Raising a lower bound one operator at a time: 6 electrons in 5 orbitals of the molecule C#COC, with one electron removed

The molecule C₃H₄O (SMILES C#COC, with its heavy atoms numbered from the left). Bond lengths in Å: C1–C2 1.20; C1–H5 1.05. We keep 6 electrons in 5 atom-centred combinations of RHF/6-31G orbitals, and freeze the other 24. They are 1 = sp(O), 2 = sp(C1→H5), 3 = s(H5), 4 = p(C1), 5 = p(C2).

Let a_p and b_p remove an up and a down electron from orbital p, and E_pq = a_p†a_q + b_p†b_q. Then H = Σ h_pq E_pq + ½ Σ (pq|rs) (E_pq E_rs − δ_qr E_ps) is defined by these rounded integrals, with h_pq = h_qp and (pq|rs) = (qp|rs) = (rs|pq). Any others are set to zero. That can drop small repulsion integrals, apart from their mean field, which we add to h. With that and the rounding, this H is only a model of the active space. Energies are in millihartree.
h11 = −2468, h22 = −2285, h33 = −1696, h44 = −2071, h55 = −1918, h13 = 1, h14 = −13, h15 = 91, h23 = −457, h24 = 3, h25 = 4, h34 = 13, h35 = −5, h45 = −144
(11|11) = 917, (11|22) = 175, (11|33) = 136, (11|44) = 193, (11|55) = 326, (22|22) = 838, (22|33) = 519, (22|44) = 631, (22|55) = 317, (33|33) = 845, (33|44) = 388, (33|55) = 215, (44|44) = 622, (44|55) = 355, (55|55) = 654
(15|15) = 3, (23|23) = 13, (24|24) = 85, (25|25) = 3, (34|34) = 4, (45|45) = 6
(11|12) = −2, (11|14) = −8, (11|15) = 11, (11|24) = −2, (11|25) = 2, (11|45) = −11, (22|14) = −6, (22|15) = 4, (22|23) = −6, (22|24) = −2, (22|45) = −21, (33|13) = −3, (33|14) = −2, (33|15) = 2, (33|23) = 11, (33|24) = −3, (33|34) = −4, (33|45) = −10, (44|14) = −5, (44|15) = 4, (44|23) = −13, (44|45) = −9, (55|14) = −2, (55|15) = 3, (55|23) = −5, (55|24) = −2, (55|45) = −10
(12|24) = −2, (24|25) = −11, (24|34) = 3

Here we take one electron away, and keep the same orbitals and geometry.

E₀ is the lowest energy of this finite-basis H for N↑ = 3 up and N↓ = 2 down electrons. Write u_p = a_p†a_p and d_p = b_p†b_p for the occupations. ⟨H⟩ is linear in the moments, the expectation values of normal-ordered products, which make up the reduced density matrices (RDMs). As H is real, we can take the state to be real, so that a product and its adjoint have the same moment. Minimizing ⟨H⟩ over all values of the moments that meet a chosen set of necessary conditions is a semidefinite program, and gives a lower bound (the variational 2-RDM method, or bootstrap).

The N-representability conditions that we impose are:
- Sum rules: ⟨(N↑ − 3)X⟩ = ⟨(N↓ − 2)X⟩ = 0, where X is 1, a_p†a_q or b_p†b_q.
- Box bounds: a product of occupations has a moment between 0 and 1, and any other moment is within ±0.5.
- ⟨A†A⟩ ≥ 0 for each single operator A that is a product of one or two creators or annihilators.
- The square O†O has ⟨O†O⟩ ≥ 0 for every real combination O of the operators in a chosen basis, so that their moment matrix ⟨A†B⟩ is positive semidefinite. It has a block for each way of changing N↑ and N↓: a†a (with b†b and 1), a†b, b†a, aa, ba, bb, a†a†, a†b†, b†b†, a, b, a† and b†. Complete blocks give the P (pair), Q (hole pair) and G (particle–hole) conditions.

This H is small enough to diagonalize, so we do that first. To make a trial state, we take the main kets of the exact lowest state, and optimize and round their amplitudes. This trial state, which we don't normalize, gives an upper bound. In its kets, pq creates the singlet pair a_p†b_q† + a_q†b_p†, pp creates a_p†b_p†, and a lone p creates a_p†.
ψ = 500|11 22 5⟩ + 457|11 22 4⟩ + 406|11 23 4⟩ + 399|11 23 5⟩ + 241|11 33 4⟩ + 227|11 33 5⟩ + 111|22 55 1⟩ − 110|15 22 4⟩ − 101|15 23 4⟩ + 92|23 55 1⟩ − 62|15 33 4⟩ + 54|33 55 1⟩ − 39|11 44 5⟩ + 25|11 24 3⟩ + 13|22 55 4⟩ + 12|23 55 4⟩ + 11|22 45 1⟩ + 11|23 45 1⟩ + 9|23 44 1⟩ + 8|11 44 2⟩ + 8|22 44 1⟩ + 8|33 55 4⟩ − 8|44 55 1⟩ − 7|15 24 3⟩ + 7|33 45 1⟩ + 6|33 44 1⟩ + 5|11 45 2⟩ + 4|11 44 3⟩ + 3|11 45 3⟩ + 3|11 55 2⟩ − 2|13 22 5⟩
Its energy is U ≈ −8648.386, and its correlation energy, counted from the determinant of its most occupied natural orbitals, is 16.2. The orbitals hold 1.91, 1.29, 0.71, 0.50 and 0.58 electrons, each rounded separately. By the gap we mean U minus the lower bound, and by a gain or loss a rise or fall of the lower bound. We also solve with complete blocks beforehand, and use that bound and E₀ to judge our progress and decide when to stop.

We start from 83 operators, and add 17 by a quick search that, after each solve, takes the candidate with the highest estimated gain per operator. That gives this basis:
Complete blocks: a, b, a†, b†
Block a†a: all but a1†a3, a3†a1, a3†a4, a3†a5, a4†a1, a4†a3, a5†a1, a5†a2, a5†a3, b1†b3, b1†b5, b2†b1, b3†b1, b3†b4, b3†b5, b4†b1, b4†b2, b4†b3, b5†b1 and b5†b3
Block a†b: a1†b1, a2†b2, a2†b3, a3†b2, a3†b3, a3†b4, a4†b3, a4†b4, a4†b5, a5†b4, a5†b5
Block b†a: b1†a1, b2†a2, b2†a3, b3†a2, b3†a3, b4†a4, b4†a5, b5†a4, b5†a5
Block aa: a3a2, a5a4
Block ba: b1a1, b2a2, b3a2, b2a3, b3a3, b2a4, b4a4, b5a4, b4a5, b5a5
Block bb: b3b2, b5b4
Block a†a†: a2†a3†, a4†a5†
Block a†b†: a1†b1†, a1†b5†, a2†b2†, a2†b3†, a3†b2†, a3†b3†, a3†b4†, a4†b4†, a4†b5†, a5†b4†, a5†b5†
Block b†b†: b2†b3†, b4†b5†
The bound is then −8662.61.

At each step we look for single operators or small groups that would rule out the current minimizer, and shortlist them, mainly by cheap estimates that use ψ. We try each candidate by solving again, and keep the one that raises the bound most per operator. Those that we show or work through are picked afterwards: the winner, and a sample that favours large gains and violations. Choices are made before rounding, and ties or very near ties are broken arbitrarily. Gains, losses and computed bounds follow from the rounded gaps, so a very small gain or loss shows as zero. Moments, matrix entries, weights and other diagnostics are each rounded from unrounded values, so they can disagree in the last digits, or show as zero when small. Numbers are computed in floating point unless they are called proved. Proved bounds are rounded outwards, and the windows between them come from the printed numbers, as do percentages. By the minimizer we mean the optimal moments, taken near their analytic centre if they aren't unique.

In tables, O combines the new operators, and perhaps some already in the basis, so that its square has a negative average at the minimizer.

Steps 1 to 16, showing only what we keep:
step | gap | add | O | ⟨O†O⟩ | in ψ | gain
1 | 14.22 | b1†b5 | b1†b5 − 0.7 u3 + 0.6 u4 | −1.0 | 0.23 | 3.96
2 | 10.26 | b1†b3 | b1†b3 − 0.7 u3 | −0.51 | 0.19 | 3.08
3 | 7.18 | a1†b3 | a1†b3 + 0.8 a3†b3 | −0.61 | 0.18 | 3.03
4 | 4.15 | b5a1 | b5a1 + 0.8 b5a5 − 0.6 b5a4 + 0.3 b1a1 | −0.020 | 0.0054 | 0.60
5 | 3.55 | a4†a3 | a4†a3 − 0.7 a4†a2 − 0.7 b4†b5 | −0.055 | 0.033 | 0.39
6 | 3.16 | b5†b1 | d5 + 0.8 u2 − 0.8 d1 + 0.6 a3†a2 + 0.4 b5†b1 − 0.3 a2†a5 | −0.029 | 0.028 | 0.55
7 | 2.606 | a3†a4 | b5†b4 + 0.9 a2†a4 + 0.6 a3†a4 | −0.017 | 0.0085 | 0.140
8 | 2.466 | b3†b4 | a1†a2 + 0.9 b3†b4 + 0.3 a4†a2 + 0.2 b2†b5 | −0.0049 | 0.0027 | 0.141
9 | 2.325 | a4†a1 | b1†b2 − 0.6 u5 + 0.5 u1 − 0.5 u4 + 0.3 a4†a1 − 0.24 b5†b2 | −0.0091 | 0.0079 | 0.130
10 | 2.195 | b4†b1 | b4†b5 + 0.6 b2†b3 − 0.5 u2 + 0.5 d3 − 0.3 a3†a2 + 0.3 b4†b1 | −0.010 | 0.0042 | 0.146
11 | 2.049 | a5†a3 | a1†a2 − 0.8 a5†a3 − 0.4 a4†a2 | −0.0069 | 0.0046 | 0.128
12 | 1.921 | b4†b3 | a2†a4 − 0.66 a2†a5 + 0.27 a3†a4 − 0.17 a2†a1 + 0.1 b4†b3 | −0.0014 | 0.0014 | 0.153
13 | 1.768 | a5†a2 | a5†a2 + 0.9 a4†a2 + 0.8 b2†b3 − 0.6 d2 | −0.016 | 0.010 | 0.306
14 | 1.462 | b2†b1 | b2†b5 + 0.5 u3 − 0.35 a3†a2 + 0.3 b2†b1 − 0.3 d4 | −0.0018 | 0.0035 | 0.092
15 | 1.370 | a3†a5 | b1†b3 − 0.9 a3†a4 + 0.8 a3†a5 − 0.8 b1†b2 − 0.3 a2†a1 | −0.0087 | 0.0070 | 0.093
16 | 1.277 | a1†b5 | a1†b3 + a1†b5 + 0.2 a4†b3 | −0.0057 | 0.0010 | 0.111

The dual solution is a certificate: it writes ⟨H⟩ as the bound plus nonnegative terms, such as weighted squares. A term's slack is its value in ψ, so the slacks add up to the gap and show where the bound, or ψ, falls short. In a tight certificate, an operator's square can therefore have a large weight only if the operator nearly annihilates ψ. A certificate's split into squares isn't unique, so squares that we quote in different places can come from different splits. If a square averages to −v at the minimizer, forcing it up to zero should raise the bound by about kv²/2, where k is its stiffness. A new operator often gains more than that, since it allows other squares too. One extra solve gives the stiffness of every square: 1/k = gᵀ(∇²Φ)⁻¹g, where g is the gradient of that average with respect to the independent moments, and Φ = −μ Σ log det is the interior-point solver's barrier, summed over the blocks and scalar inequalities, at the central path's point with μ = gap/200.

Step 17. The gap is 1.166. We try 30 candidates, and show 7.
Slack in each block or other part of the certificate, leaving out any that rounds to zero: a†a 0.91, a†b 0.07, b†a 0.04, ba 0.09, a†b† 0.06.
Terms with most slack, taking at most one from each block: the square of d5 − 0.8 u3 + 0.74 d1 − 0.6 u2 + … with weight 161 has 0.21; the square of a2†b2† + 0.79 a3†b2† + 0.68 a3†b3† + 0.61 a2†b3† + … with weight 221 has 0.05; the square of b3a3 − 0.35 b2a3 + 0.24 b5a5 − 0.21 b4a5 + … with weight 274 has 0.05.
add | lowest eigenvector of the enlarged matrix | eigenvalue −v | eigenvector's square in ψ | k | kv²/2 | gain
a1†a3 | 0.7 a1†a3 + 0.4 b2†b4 − 0.2 d1 − 0.2 b2†b3 + … | −0.0058 | 0.00040 | 0.069 | <0.001 | 0.056
b3†b1 | 0.4 b2†b1 + 0.4 b3†b1 − 0.3 a1†a4 − 0.3 u4 + … | −0.0078 | 0.0034 | 2.6 | <0.001 | 0.040
b3†b5 | 0.6 b3†b5 + 0.3 u4 − 0.3 u2 − 0.2 a4†a5 + … | −0.0054 | 0.0013 | 0.17 | <0.001 | 0.101
a2†b5, a3†b5 | 0.5 a2†b5 + 0.5 a2†b3 + 0.4 a3†b5 + 0.4 a3†b3 + … | −0.0052 | 0.00032 | 0.076 | <0.001 | 0.006
b1a2 | 0.7 b3a2 − 0.5 b4a4 − 0.4 b2a2 + 0.022 b1a2 + … | −0.00028 | 0.00031 | 260000 | 0.010 | 0.024
b4b2, b5b2, b4b3 | 0.5 b4b2 + 0.5 b3b2 + 0.5 b4b3 − 0.3 b5b4 + … | −0.00063 | 0.00021 | 73000 | 0.014 | 0.040
a1†a4† | 0.7 a1†a4† − 0.6 a2†a3† − 0.3 a4†a5† | −0.00077 | 0.000080 | 22000 | 0.007 | 0.011
We keep b3†b5, which moves an electron from p(C2) to s(H5). To see why b3†b5 and b2†b1 go together, note that b3†b5|15 22 4⟩ = −b2†b1|11 23 4⟩ and b3†b5|22 45 1⟩ = b2†b1|11 23 4⟩. In ψ, |15 22 4⟩, |22 45 1⟩ and |11 23 4⟩ have amplitudes −110, 11 and 406, so they cancel in b3†b5 − 0.3 b2†b1. Its square averages to 0.0019 in ψ, against 0.036 for b3†b5 alone. The new certificate has b3†b5 in the square of b3†b4 + 0.65 a5†a3 + 0.44 a4†a2 − 0.32 b3†b5 + …, with weight 129, and its cross terms with b3†b5 supply −82 of the coefficient −288 of ⟨b4†b5⟩ in ⟨H⟩.

Step 18. The gap is 1.065. We try 31 candidates, and show 10.
For A = a1†b1†, B = a1†b5† and C = a5†b2†,
⟨A†A⟩ = 1 − ⟨u1⟩ − ⟨d1⟩ + ⟨u1d1⟩ = 0.00036
⟨A†B⟩ = −⟨b1†b5⟩ + ⟨u1b1†b5⟩ = 0.00312, ⟨B†B⟩ = 1 − ⟨u1⟩ − ⟨d5⟩ + ⟨u1d5⟩ = 0.027
⟨A†C⟩ = ⟨a1†b1†b2a5⟩ = 0.0052, ⟨B†C⟩ = ⟨a1†b5†b2a5⟩ = 0.001, ⟨C†C⟩ = 1 − ⟨u5⟩ − ⟨d2⟩ + ⟨u5d2⟩ = 0.19
So O = A − 0.1B − 0.03C has ⟨O†O⟩ = −0.00013, against 0.00018 in ψ.
Adding a5†b2† would give the enlarged matrix the lowest eigenvalue −0.00014, whose eigenvector's square has stiffness 310000, which suggests a gain of 0.003. It gains 0.009.
Other candidates:
add | eigenvector | −v | in ψ | k | kv²/2 | gain
a1†a3 | 0.7 a1†a3 + 0.4 b2†b4 − 0.2 d1 − 0.2 b2†b3 + … | −0.0058 | 0.00039 | 0.063 | <0.001 | 0.055
a1†b4 | 0.7 a1†b4 − 0.4 a2†b2 − 0.3 a3†b4 − 0.3 a3†b2 + … | −0.0044 | 0.00019 | 0.10 | <0.001 | 0.004
a2†b4 | 0.7 a3†b4 + 0.6 a2†b4 − 0.3 a1†b3 + 0.3 a2†b3 + … | −0.00067 | 0.00020 | 53000 | 0.012 | 0.012
a5†b1 | 0.5 a1†b3 + 0.4 a5†b5 − 0.4 a1†b1 + 0.3 a5†b1 + … | −0.0020 | 0.00013 | 0.44 | <0.001 | 0.013
b1a2 | 0.7 b3a2 − 0.6 b4a4 − 0.4 b2a2 + 0.019 b1a2 + … | −0.00021 | 0.00025 | 280000 | 0.006 | 0.013
b1a5 | 0.5 b2a3 − 0.5 b5a5 − 0.4 b3a3 − 0.2 b1a5 + … | −0.00054 | 0.00018 | 46000 | 0.007 | 0.009
b3b1 | b3b2 − 0.05 b5b4 − 0.023 b3b1 | −0.00018 | 0.00016 | 750000 | 0.012 | 0.033
a1†a4† | 0.7 a1†a4† − 0.6 a2†a3† − 0.3 a4†a5† | −0.00073 | 0.000066 | 23000 | 0.006 | 0.010
a1†b4† | 0.7 a1†b4† + 0.6 a3†b2† + 0.3 a2†b2† + 0.2 a3†b3† + … | −0.0022 | 0.00050 | 0.071 | <0.001 | 0.000
We keep a1†a3, which moves an electron from s(H5) to sp(O). Since a1†a3 puts an electron into the nearly full sp(O), it nearly annihilates ψ, and its square averages to only 0.010 there. The new certificate has a1†a3 in the square of a1†a3 + 0.55 a5†a3 + 0.54 a4†a2 + 0.53 + …, with weight 30.

Step 19. The gap is 1.010. We try 30 candidates, and show 11.
The minimizer has ⟨d2b1†b3⟩ = −0.0091 (−0.001 in ψ; coefficient 0 in ⟨H⟩), ⟨d2b1†b4⟩ = −0.0172 (−0.013 in ψ; coefficient −8 in ⟨H⟩, counting every term with this moment), ⟨d1d2⟩ = 0.60, ⟨d2d3⟩ = 0, ⟨d2d4⟩ = 0.00060, ⟨d3d4⟩ = 0.0004, ⟨d2b3†b4⟩ = 0.00007, ⟨d3b2†b4⟩ = −0.00007, ⟨d4b2†b3⟩ = 0.00013 and ⟨b1†b2†b4b3⟩ = 0.0117. For O = b3b2 + 0.7 b4b2 + 0.6 b4b3 − 0.05 b2b1,
⟨O†O⟩ = ⟨d2d3⟩ + 0.49⟨d2d4⟩ + 0.36⟨d3d4⟩ + 0.0025⟨d1d2⟩ + 1.4⟨d2b3†b4⟩ − 1.2⟨d3b2†b4⟩ + 0.1⟨d2b1†b3⟩ + 0.84⟨d4b2†b3⟩ + 0.07⟨d2b1†b4⟩ − 0.06⟨b1†b2†b4b3⟩ = 0.00194 (diagonal) − 0.00252 (cross terms) = −0.00058, against 0.00032 in ψ.
Adding b2b1, b4b2 and b4b3 would give eigenvalue −0.00037 and stiffness 160000, so we expect 0.011. They gain 0.032, and separately they gain 0.023, 0.001 and 0.001.
Other candidates:
add | eigenvector | −v | in ψ | k | kv²/2 | gain
a5†a1 | 0.5 b1†b3 − 0.5 a5†a1 − 0.4 a4†a1 − 0.4 b2†b5 + … | −0.0039 | 0.0013 | 0.17 | <0.001 | 0.020
b4†b2 | 0.4 a4†a2 − 0.4 b4†b3 + 0.3 b4†b2 + 0.3 a1†a2 + … | −0.0021 | 0.00090 | 1.1 | <0.001 | 0.098
b5†b3 | 0.4 b5†b3 + 0.4 u5 − 0.4 a5†a4 − 0.3 b1†b3 + … | −0.0023 | 0.0013 | 10 | <0.001 | 0.014
a1†b4 | 0.7 a1†b4 − 0.5 a2†b2 − 0.4 a3†b3 − 0.2 a3†b2 + … | −0.0038 | 0.00002 | 0.87 | <0.001 | 0.015
a2†b4 | 0.6 a3†b4 + 0.6 a2†b4 + 0.3 a2†b3 + 0.2 a3†b3 + … | −0.00054 | 0.00011 | 46000 | 0.007 | 0.009
b4a1 | 0.9 b3a3 − 0.3 b4a5 − 0.3 b3a2 − 0.2 b4a1 + … | −0.00016 | 0.000086 | 540000 | 0.007 | 0.021
b2b1 | b3b2 − 0.09 b5b4 − 0.016 b2b1 | −0.00014 | 0.00013 | 750000 | 0.007 | 0.023
b3b1 | b3b2 − 0.05 b5b4 − 0.021 b3b1 | −0.00015 | 0.00013 | 870000 | 0.010 | 0.027
b5b2 | b3b2 − 0.09 b5b4 − 0.06 b5b2 | −0.00013 | 0.00011 | 640000 | 0.005 | 0.018
a1†a2†, a1†a4†, a1†a5† | 0.7 a1†a4† − 0.5 a1†a5† − 0.4 a2†a3† − 0.3 a4†a5† + … | −0.00037 | 0.000037 | 140000 | 0.010 | 0.041
We keep b4†b2, which moves an electron from sp(C1→H5) to p(C1). The operator b4†b2 − 1.3 b4†b3 takes an electron from the antibonding combination of sp(C1→H5) and s(H5), φ2 − 1.3φ3 (where φ_p is orbital p), which holds only 0.006 down electrons. So its square averages to only 0.017 in ψ, against 0.63 for b4†b2 alone. The new certificate has b4†b2 in the square of a4†a2 + 0.65 a5†a2 − 0.37 a2†a5 + 0.24 b4†b2 + …, with weight 88, and its cross terms with b4†b2 supply 42 of the coefficient 170 of ⟨a2†b4†b2a4⟩ in ⟨H⟩.

Step 20. The gap is 0.912. We try 43 candidates, and show 7.
The minimizer has ⟨d3b1†b2⟩ = 0.0069 (0.001 in ψ; coefficient 0 in ⟨H⟩), ⟨d1d3⟩ = 0.34 and ⟨d2d3⟩ = 0. For O = b3b2 − 0.02 b3b1,
⟨O†O⟩ = ⟨d2d3⟩ + 0.0004⟨d1d3⟩ − 0.04⟨d3b1†b2⟩ = 0.000000 + 0.000136 − 0.000276 = −0.000140, against 0.00012 in ψ.
Adding b3b1 would give eigenvalue −0.00014 and stiffness 1000000, so we expect 0.010. It gains 0.027.
Other candidates:
add | eigenvector | −v | in ψ | k | kv²/2 | gain
a3†a1 | 0.5 b2†b4 + 0.5 b3†b4 + 0.3 a3†a5 + 0.3 a3†a1 + … | −0.0016 | 0.00082 | 1800 | 0.002 | 0.024
a5†a1 | 0.5 b1†b3 − 0.5 a5†a1 − 0.4 a4†a1 − 0.4 b2†b5 + … | −0.0050 | 0.0013 | 0.14 | <0.001 | 0.021
b3†b1 | 0.6 a1†a5 − 0.4 b3†b5 − 0.3 b3†b1 − 0.3 b2†b1 + … | −0.0032 | 0.0016 | 0.23 | <0.001 | 0.009
a2†b4 | 0.7 a2†b4 + 0.6 a3†b4 + 0.3 a1†b5 + 0.2 a5†b4 + … | −0.00052 | 0.000086 | 47000 | 0.006 | 0.009
b1a2 | 0.7 b3a2 − 0.5 b4a4 − 0.4 b2a2 + 0.019 b1a2 + … | −0.00021 | 0.00024 | 330000 | 0.007 | 0.018
b5b3 | b3b2 − 0.07 b5b3 − 0.05 b5b4 | −0.00012 | 0.00010 | 980000 | 0.007 | 0.022
We keep b3b1, which takes a pair from sp(O) and s(H5).

Step 21. The gap is 0.885. We try 45 candidates, and show 11.
The minimizer has ⟨a1†b2†b4a3⟩ = −0.0007 (0.0027 in ψ; coefficient 0 in ⟨H⟩). For A = a1†b4, B = a2†b2 and C = a3†b2,
⟨A†A⟩ = ⟨d4⟩ − ⟨u1d4⟩ = 0
⟨A†B⟩ = −⟨a1†b2†b4a2⟩ = 0.0021, ⟨B†B⟩ = ⟨d2⟩ − ⟨u2d2⟩ = 0.2535
⟨A†C⟩ = −⟨a1†b2†b4a3⟩ = 0.0007, ⟨B†C⟩ = −⟨d2a2†a3⟩ = −0.3099, ⟨C†C⟩ = ⟨d2⟩ − ⟨u3d2⟩ = 0.380
So O = A − 0.7B − 0.6C has ⟨O†O⟩ = −0.0031, against 0.00064 in ψ.
Adding a1†b4 would give eigenvalue −0.0028 and stiffness 900, so we expect 0.004. It gains 0.008.
Other candidates:
add | eigenvector | −v | in ψ | k | kv²/2 | gain
a3†a1 | 0.5 b2†b4 + 0.5 b3†b4 + 0.3 a3†a5 + 0.3 a3†a1 + … | −0.0016 | 0.00084 | 1800 | 0.002 | 0.023
a5†a1 | 0.5 b1†b3 − 0.5 a5†a1 − 0.4 a4†a1 − 0.4 b2†b5 + … | −0.0048 | 0.0012 | 0.14 | <0.001 | 0.021
b3†b1 | 0.5 a1†a5 − 0.4 b3†b5 − 0.3 b3†b1 + 0.3 u4 + … | −0.0036 | 0.0017 | 0.32 | <0.001 | 0.010
a2†b4 | 0.7 a2†b4 + 0.6 a3†b4 + 0.2 a1†b5 + 0.2 a2†b3 + … | −0.00050 | 0.000083 | 46000 | 0.006 | 0.009
b1†a2, b1†a3 | 0.6 b2†a2 + 0.5 b1†a3 − 0.5 b1†a2 + 0.4 b3†a2 + … | −0.00033 | 0.00085 | 1900 | <0.001 | 0.000
b1†a4, b1†a5, b3†a4 | 0.5 b1†a5 − 0.5 b1†a4 + 0.4 b2†a2 − 0.4 b2†a3 + … | −0.00043 | 0.00031 | 9600 | 0.001 | 0.001
b4a1 | 0.8 b3a3 − 0.4 b4a5 − 0.2 b4a1 − 0.2 b3a2 + … | −0.00013 | 0.000053 | 600000 | 0.005 | 0.014
b5b1, b4b3 | 0.7 b4b3 + 0.7 b5b1 − 0.3 b5b4 + 0.1 b3b2 + … | −0.00068 | 0.000037 | 24000 | 0.006 | 0.005
b4b2, b5b3 | 0.7 b4b2 + 0.7 b3b2 − 0.3 b5b3 + 0.07 b5b4 + … | −0.00017 | 0.000061 | 180000 | 0.003 | 0.003
a4†b3†, a5†b3† | 0.8 a1†b1† − 0.5 a5†b3† − 0.4 a4†b3† − 0.04 a5†b5† + … | −0.0037 | 0.00031 | 0.069 | <0.001 | 0.007
We keep a3†a1, which moves an electron from sp(O) to s(H5).

Step 22. The gap is 0.862. We try 31 candidates, and show 6.
Terms with most slack: the square of b3†b4 + 0.76 a4†a2 + 0.74 a5†a3 − 0.56 d5 + … with weight 82 has 0.18; the square of b3a3 − 0.9 b2a3 + 0.33 b3a2 + 0.31 b5a5 + … with weight 147 has 0.043.
The minimizer has ⟨u4b2†b5⟩ = −0.0106 (−0.003 in ψ; coefficient 0 in ⟨H⟩), ⟨a4†b3†b5a5⟩ = −0.0041 (−0.0009 in ψ; coefficient 0 in ⟨H⟩), ⟨u4d2⟩ = 0.303, ⟨u4d3⟩ = 0.1970, ⟨u4d5⟩ = 0.0356, ⟨u5d5⟩ = 0.0243, ⟨u4b2†b3⟩ = 0.2408, ⟨u4b3†b5⟩ = −0.0052, ⟨d5a4†a5⟩ = 0.0288 and ⟨a4†b2†b5a5⟩ = −0.0004. For O = b5a5 − 0.8 b5a4 + 0.7 b3a4 − 0.6 b2a4,
⟨O†O⟩ = ⟨u5d5⟩ + 0.64⟨u4d5⟩ + 0.49⟨u4d3⟩ + 0.36⟨u4d2⟩ − 1.6⟨d5a4†a5⟩ + 1.4⟨a4†b3†b5a5⟩ − 1.2⟨a4†b2†b5a5⟩ − 1.12⟨u4b3†b5⟩ + 0.96⟨u4b2†b5⟩ − 0.84⟨u4b2†b3⟩ = 0.2527 (diagonal) − 0.2580 (cross terms) = −0.0053, against 0.0039 in ψ.
Adding b3a4 would give eigenvalue −0.0026 and stiffness 780, so we expect 0.003. It gains 0.007.
Other candidates:
add | eigenvector | −v | in ψ | k | kv²/2 | gain
a5†a1 | 0.5 b1†b3 − 0.5 a5†a1 − 0.4 a4†a1 − 0.4 b2†b5 + … | −0.0044 | 0.0012 | 0.15 | <0.001 | 0.031
b5†b3 | 0.4 b5†b3 + 0.4 a4†a5 − 0.4 u4 + 0.4 u5 + … | −0.0036 | 0.0015 | 61 | <0.001 | 0.006
a1†b4 | 0.7 a1†b4 + 0.5 a2†b2 + 0.3 a3†b3 + 0.2 a4†b4 + … | −0.00063 | 0.000028 | 50000 | 0.010 | 0.012
a2†b4 | 0.6 a2†b4 + 0.5 a3†b4 + 0.4 a1†b5 − 0.2 a5†b5 + … | −0.00053 | 0.000067 | 34000 | 0.005 | 0.007
b2a5 | 0.6 b2a3 − 0.5 b2a2 − 0.3 b4a4 − 0.06 b2a5 + … | −0.00011 | 0.00018 | 680000 | 0.004 | 0.012
We keep a5†a1, which moves an electron from sp(O) to p(C2).

Step 23. The gap is 0.831. We try 35 candidates, and show 9.
Slack by part: a†a 0.65, a†b 0.03, b†a 0.02, ba 0.07, bb 0.01, a†b† 0.05.
The minimizer has ⟨d5⟩ = 0.0599 (0.0578 in ψ). For A = a1†b5†, B = a5†b5† and C = a2†b5†,
⟨A†A⟩ = 1 − ⟨u1⟩ − ⟨d5⟩ + ⟨u1d5⟩ = 0.026875
⟨A†B⟩ = −⟨a1†a5⟩ + ⟨d5a1†a5⟩ = 0.108601, ⟨B†B⟩ = 1 − ⟨u5⟩ − ⟨d5⟩ + ⟨u5d5⟩ = 0.43916
⟨A†C⟩ = −⟨a1†a2⟩ + ⟨d5a1†a2⟩ = −0.0036, ⟨B†C⟩ = −⟨a2†a5⟩ + ⟨d5a2†a5⟩ = 0.0004, ⟨C†C⟩ = 1 − ⟨u2⟩ − ⟨d5⟩ + ⟨u2d5⟩ = 0.32
So O = A − 0.25B + 0.01C has ⟨O†O⟩ = −0.000020, against 0.000057 in ψ.
Adding a2†b5† would give eigenvalue −0.000045 and stiffness 3400000, so we expect 0.003. It gains 0.007.
Other candidates:
add | eigenvector | −v | in ψ | k | kv²/2 | gain
b3†b1 | 0.4 b3†b5 + 0.4 a4†a5 + 0.3 u5 + 0.3 b3†b1 + … | −0.0017 | 0.0012 | 450 | 0.001 | 0.013
b5†b3 | 0.4 b5†b3 + 0.4 a4†a5 − 0.4 u4 + 0.3 u5 + … | −0.0032 | 0.0015 | 310 | 0.002 | 0.006
a1†b4 | 0.8 a1†b4 + 0.4 a2†b2 + 0.4 a3†b3 − 0.2 a5†b4 + … | −0.00049 | 0.000023 | 53000 | 0.006 | 0.008
a2†b4 | 0.6 a2†b4 + 0.6 a3†b4 + 0.4 a1†b5 + 0.2 a2†b3 + … | −0.00061 | 0.000060 | 38000 | 0.007 | 0.012
a4†b2 | 0.5 a4†b5 + 0.5 a4†b3 + 0.4 a5†b5 − 0.4 a4†b2 + … | −0.0027 | 0.00066 | 640 | 0.002 | 0.004
b4a1 | 0.8 b3a3 − 0.5 b4a5 − 0.2 b2a2 − 0.2 b4a1 + … | −0.00012 | 0.000046 | 720000 | 0.005 | 0.016
a1†a4† | 0.7 a1†a4† − 0.5 a2†a3† − 0.4 a4†a5† | −0.00038 | 0.000020 | 110000 | 0.008 | 0.008
a3†b1† | 0.9 a1†b5† + 0.3 a1†b1† − 0.3 a5†b5† − 0.04 a3†b1† + … | −0.000042 | 0.000080 | 3200000 | 0.003 | 0.006
We keep b4a1, which takes a pair from sp(O) and p(C1). The new certificate has b4a1 in the square of b3a3 − 0.44 b2a2 − 0.32 b3a2 − 0.11 b4a1 + …, with weight 265.

Step 24. The gap is 0.815. We try 38 candidates, and show 9.
(a) The minimizer has ⟨a1†b2†b5a4⟩ = −0.004 (0.000 in ψ; coefficient 0 in ⟨H⟩) and ⟨u1d5⟩ = 0.0594 (0.0574 in ψ). For A = a1†b5, B = a4†b3 and C = a4†b2,
⟨A†A⟩ = ⟨d5⟩ − ⟨u1d5⟩ = 0.0005
⟨A†B⟩ = −⟨a1†b3†b5a4⟩ = 0.0006, ⟨B†B⟩ = ⟨d3⟩ − ⟨u4d3⟩ = 0.1670
⟨A†C⟩ = −⟨a1†b2†b5a4⟩ = 0.0042, ⟨B†C⟩ = ⟨b2†b3⟩ − ⟨u4b2†b3⟩ = 0.2325, ⟨C†C⟩ = ⟨d2⟩ − ⟨u4d2⟩ = 0.3297
So O = A + 0.54B − 0.4C has ⟨O†O⟩ = −0.0012, against 0.0017 in ψ.
Adding a4†b2 would give eigenvalue −0.0032 and stiffness 590, so we expect 0.003. It gains 0.005.
(b) The minimizer has ⟨u2d1⟩ = 0.62, ⟨u2d3⟩ = 0.27126, ⟨u3d3⟩ = 0.092301, ⟨u2b1†b3⟩ = −0.0065, ⟨d3a2†a3⟩ = 0.158205 and ⟨a2†b1†b3a3⟩ = 0.0027. For O = b3a3 − 0.58 b3a2 − 0.01 b1a2,
⟨O†O⟩ = ⟨u3d3⟩ + 0.3364⟨u2d3⟩ + 0.0001⟨u2d1⟩ − 1.16⟨d3a2†a3⟩ − 0.02⟨a2†b1†b3a3⟩ + 0.0116⟨u2b1†b3⟩ = 0.092301 + 0.091252 + 0.000062 − 0.183518 − 0.000054 − 0.000075 = −0.000032, against 0.00012 in ψ.
Adding b1a2 would give eigenvalue −0.000078 and stiffness 840000, so we expect 0.003. It gains 0.005.
(c) The minimizer has ⟨a1†a4†a3a2⟩ = 0.0007 (0.0002 in ψ; coefficient 0 in ⟨H⟩). For A = a1†a4† and B = a2†a3†,
⟨A†A⟩ = 1 − ⟨u1⟩ − ⟨u4⟩ + ⟨u1u4⟩ = 0
⟨A†B⟩ = ⟨a1†a4†a3a2⟩ = 0.00069, ⟨B†B⟩ = 1 − ⟨u2⟩ − ⟨u3⟩ + ⟨u2u3⟩ = 0.0008
So O = A − 0.6B has ⟨O†O⟩ = −0.00054, against 0.00023 in ψ.
Adding a1†a4† would give eigenvalue −0.00053 and stiffness 150000, so we expect 0.021. It gains 0.023.
Gains from other candidates: b5†b3 → 0.007; a1†b4 → 0.010; b1†a4, b2†a4 and b3†a4 → 0.001; b1a3 → 0.006; b1a5 → 0.008; b5b1 and b4b3 → 0.003.
We keep a1†a4†, which puts a pair into sp(O) and p(C1). Since a1†a4† puts an electron into the nearly full sp(O), it nearly annihilates ψ, and its square averages to about 0 there. The new certificate has a1†a4† in the square of a1†a4† − 0.61 a2†a3† − 0.48 a4†a5†, with weight 47.

Step 25. The gap is 0.792. We try 39 candidates, and show 7.
add | eigenvector | −v | in ψ | k | kv²/2 | gain
b5†b3 | 0.4 b5†b3 − 0.4 u4 + 0.4 a4†a5 − 0.3 a5†a4 + … | −0.0035 | 0.0015 | 300 | 0.002 | 0.006
b1a5 | 0.6 b5a5 + 0.4 b3a2 − 0.4 b2a3 + 0.2 b1a5 + … | −0.00033 | 0.00014 | 77000 | 0.004 | 0.007
b5b1, b4b3 | 0.7 b4b3 + 0.6 b5b1 − 0.3 b5b4 + 0.06 b3b2 + … | −0.00050 | 0.000035 | 24000 | 0.003 | 0.003
a1†a5† | 0.7 a1†a5† − 0.5 a1†a4† − 0.4 a4†a5† − 0.2 a2†a3† | −0.00019 | 0.000003 | 480000 | 0.009 | 0.021
a2†b1† | 0.8 a1†b5† + 0.3 a1†b1† − 0.3 a2†b2† + 0.04 a2†b1† + … | −0.000041 | 0.000083 | 3000000 | 0.003 | 0.006
a4†b3† | a1†b1† − 0.2 a1†b5† + 0.1 a2†b2† − 0.02 a4†b3† + … | −0.00014 | 0.00014 | 270000 | 0.003 | 0.008
a5†b3† | a1†b1† − 0.2 a1†b5† + 0.1 a2†b2† + 0.025 a5†b3† + … | −0.00018 | 0.00018 | 200000 | 0.003 | 0.009
We keep a1†a5†, which puts a pair into sp(O) and p(C2).

With 25 operators added, the bound is −8649.157 and the gap is 0.771. We stop here, because little is left to gain in this way.

To judge what completing one block would gain, we can add up kv²/2 over the negative eigenvectors that it would have at the last minimizer:
block | lowest eigenvalue | Σ kv²/2 | gain
a†a | −0.0030 | 0.002 | 0.015
a†b | −0.0031 | 0.022 | 0.179
b†a | −0.0011 | 0.005 | 0.008
aa | 0 | 0 | 0.000
ba | −0.0030 | 0.021 | 0.110
bb | −0.00044 | 0.006 | 0.049
a†a† | −0.00019 | 0.006 | 0.022
a†b† | −0.0015 | 0.012 | 0.041
b†b† | 0.0001 | 0 | 0.000
Completing every block, which gives all of P, Q and G, would leave a gap of 0.468. Adding the T1 and T2 conditions as well, ⟨O†O + OO†⟩ ≥ 0 for every cubic O, would leave 0.064.

To see which of the first 18 choices still matter, we take each out of the final basis in turn:
operators | gain when added | loss if removed now
b1†b5 | 3.96 | 1.186
b1†b3 | 3.08 | 3.01
a1†b3 | 3.03 | 0.014
b5a1 | 0.60 | 0.009
a4†a3 | 0.39 | 0.165
b5†b1 | 0.55 | 0.460
a3†a4 | 0.140 | 0.200
b3†b4 | 0.141 | 0.191
a4†a1 | 0.130 | 0.052
b4†b1 | 0.146 | 0.091
a5†a3 | 0.128 | 0.264
b4†b3 | 0.153 | 0.053
a5†a2 | 0.306 | 0.149
b2†b1 | 0.092 | 0.121
a3†a5 | 0.093 | 0.103
a1†b5 | 0.111 | 0.033
b3†b5 | 0.101 | 0.100
a1†a3 | 0.055 | 0.077

The sum-of-squares certificate for the conditions that we chose, rounded to rational numbers and verified in exact arithmetic, proves E₀ ≥ −8649.157. These are some of its main squares:
weight | operator | slack
541 | d5 + 0.66 d1 − 0.56 u2 − 0.51 u4 + … | 0.10
365 | b3a3 − 0.29 b4a5 − 0.22 b3a2 − 0.19 b2a3 + … | 0.02
265 | b2†b3 + 0.87 d3 − 0.71 d2 − 0.55 b3†b2 + … | 0.05
238 | b2a3 − 0.55 b3a2 − 0.36 b2a2 − 0.13 b4a4 + … | 0.02
237 | a2†b2† + 0.75 a3†b2† + 0.69 a3†b3† + 0.67 a2†b3† + … | 0.04
188 | a2†b2 + 0.59 a3†b3 + 0.56 a3†b2 + 0.49 a2†b3 + … | 0.01
The operator b3a2 − 1.4 b3a3 takes an electron from the antibonding combination of sp(C1→H5) and s(H5), φ2 − 1.4φ3, which holds only 0.006 up electrons. So its square averages to only 0.0092 in ψ, against 0.27 for b3a2 alone.

With the trial state, we have proved −8649.157 ≤ E₀ ≤ −8648.385, a window of 0.772, or 4.8% of ψ's correlation energy. Our earlier diagonalization gave E₀ ≈ −8648.450, so the lower bound is off by 0.707 and the upper by 0.065.